Four spin-polarized electrons on Haldane's sphere at 2l = 11 with Coulomb repulsion in the n = 1 level

N = 4 spin-polarized electrons share the 12 orbitals of one Landau level on a sphere, a finite shell with l = 11/2. That is one flux quantum below the value 2l = (7/2) N − 2 of Jain's ν = 2/7 state. With n_m the number of pairs of angular momentum 2l − m (m odd), and Haldane's pseudopotentials V_m as coefficients,
H = 0.5303 n₁ + 0.4324 n₃ + 0.3348 n₅ + 0.296 n₇ + 0.2775 n₉ + 0.2706 n₁₁.
These are the rounded values for 1/r (in units of e²/εℓ) in the n = 1 Landau level, with r the chord in magnetic lengths ℓ and radius √(9/2). There is no neutralizing background. Bound the ground-state energy E.

Bounds are rounded outwards (lower ones down, upper ones up), and the certificate's constant down. Gaps come from the printed numbers.

The 6 numbers n_m ≥ 0 sum to 6. Spread evenly over the pair states they give 2.4692, the mean energy of all 495 states. The occupations 100000011100 of the L_z orbitals give E ≤ 2.2612. An unrestricted determinant (70 ms) gives E ≤ 2.2260. The best vector in 33 occupation states (10 ms) gives E ≤ 2.1704. Gaps to the best upper bound are given as shares of the 0.2988 gained below that mean.

Minimizing ⟨H⟩ over mean n_m, under conditions that every state obeys, bounds E from below. The rank-k density multipole has the square G_k = 4 + 2 Σ R_k(m) n_m ≥ 0, where the 6j symbol in R_k(m) = 12(−1)^m{11/2 11/2 11−m; 11/2 11/2 k} makes it a polynomial in x = (11 − m)(12 − m)/71.5 − 1: R₁ = x, R₂ = (429 x² + 6 x − 143)/280.
With G₁ alone, the minimum 2.1065 has n₁ = 0.5 and n₅ = 5.5, where R₁ ≈ 0.538, −0.413 and G₁ = 0. Dually, with rounded multipliers, every V_m ≥ 0.4195 + 0.2056 R₁, and Σ R_k n_m ≥ −2, so E ≥ 6·0.4195 − 2·0.2056 ≥ 2.1058.
With G₁, …, G₅ alone, the minimum 2.1073 has n₁ ≈ 0.470, n₃ ≈ 0.0673 and n₅ ≈ 5.46, where R₅ ≈ −0.333, 0.168, −0.340 and G₁ = G₅ = 0. Dually, again with rounded multipliers, every V_m ≥ 0.4271 + 0.2054 R₁ + 0.0225 R₅, so E ≥ 6·0.4271 − 2·0.2279 ≥ 2.1068.
With G₁, …, G₁₀ alone, the minimum 2.1127 has n₁ ≈ 0.571, n₅ ≈ 5.29 and n₉ ≈ 0.135, where R₉ ≈ −0.003, −0.388, 0.403 and G₁ = G₉ = 0.
Each row gives the bound, and the multipole that its minimum violates most, both from unrounded n_m.
conditions | E ≥ | gap | worst multipole | time
G_k, k ≤ 1 | 2.1065 | 21% | G₉ = −0.27 | <1 ms
G_k, k ≤ 2 | 2.1065 | 21% | G₉ = −0.27 | <1 ms
G_k, k ≤ 3 | 2.1065 | 21% | G₉ = −0.27 | <1 ms
G_k, k ≤ 4 | 2.1065 | 21% | G₉ = −0.27 | <1 ms
G_k, k ≤ 5 | 2.1073 | 21% | G₉ = −0.25 | <1 ms
G_k, k ≤ 6 | 2.1073 | 21% | G₉ = −0.25 | <1 ms
G_k, k ≤ 8 | 2.1073 | 21% | G₉ = −0.25 | <1 ms
G_k, k ≤ 10 | 2.1127 | 19% | all ≥ 0 | <1 ms
Onsager's choice, subtracting the potential's own multipole expansion, gives 1.5109 (gap 221%).

A rounded certificate for the full linear program subtracts
0.093 G₁ + 0.023 G₉
from H, leaving the constant −0.46400 and pair energies ≥ 0.42937. So E ≥ 6·0.42937 − 0.46400 ≥ 2.1122. The best trial state's excess of 0.0582 over that sits, by unrounded values, in G₉ (53%), G₁ (27%), n₃ (14%) and n₇ (5%), with the other 1% in smaller terms. The unrounded certificate, which isn't printed, proves the stronger 2.1127.

For cubic O, O†O + OO† has no three-body part, so it constrains the n_m too. Its positivity for O = a†a†a† (T1: 12 blocks up to 2×2, 30 ms) leaves the bound as it is. Adding O = a†a†a (T2: 16 blocks up to 6×6, 50 ms) gives 2.1418 (gap 9.6%). In all, 2.1418 ≤ E ≤ 2.1704, with the lower bound from the run with T2, whose own certificate isn't printed.

The mean n_m at each optimum, and the structure factor from all the unrounded n_m (uncertified):
m | x | spread evenly | linear program | + T1, T2 | best trial
1 | 0.54 | 1.91 | 0.57 | 0.65 | 0.31
3 | 0.01 | 1.55 | 0 | 0.53 | 1.49
5 | −0.41 | 1.18 | 5.29 | 3.68 | 3.12
7 | −0.72 | 0.82 | 0 | 1.08 | 0.93
9 | −0.92 | 0.45 | 0.13 | 0.06 | 0.15
11 | −1.00 | 0.09 | 0 | 0.00 | 0.0002
G_k/4 for k = 1, …, 11, linear program: 0, 0.35, 2.04, 0.65, 0.01, 1.59, 1.67, 0.23, 0, 0.56, 0.89.
+ T1, T2: 0.00, 0.54, 1.76, 0.56, 0.52, 1.27, 1.20, 0.62, 0.25, 0.43, 0.84.
Best trial: 0.04, 0.39, 1.65, 0.90, 0.73, 1.10, 0.99, 0.53, 0.34, 0.50, 0.83.

Adding ⟨H⟩ ≤ 2.1704 and extremizing each quantity proves that every ground state has ⟨n₁⟩ ≤ 1.29, ⟨n₃⟩ ≤ 2.28, 4.63 ≤ ⟨G₃⟩ ≤ 7.17 and G₁ ≤ 0.319. As L(L + 1) = 35.75 G₁, its angular momentum is L ≤ 2, out of a possible 16.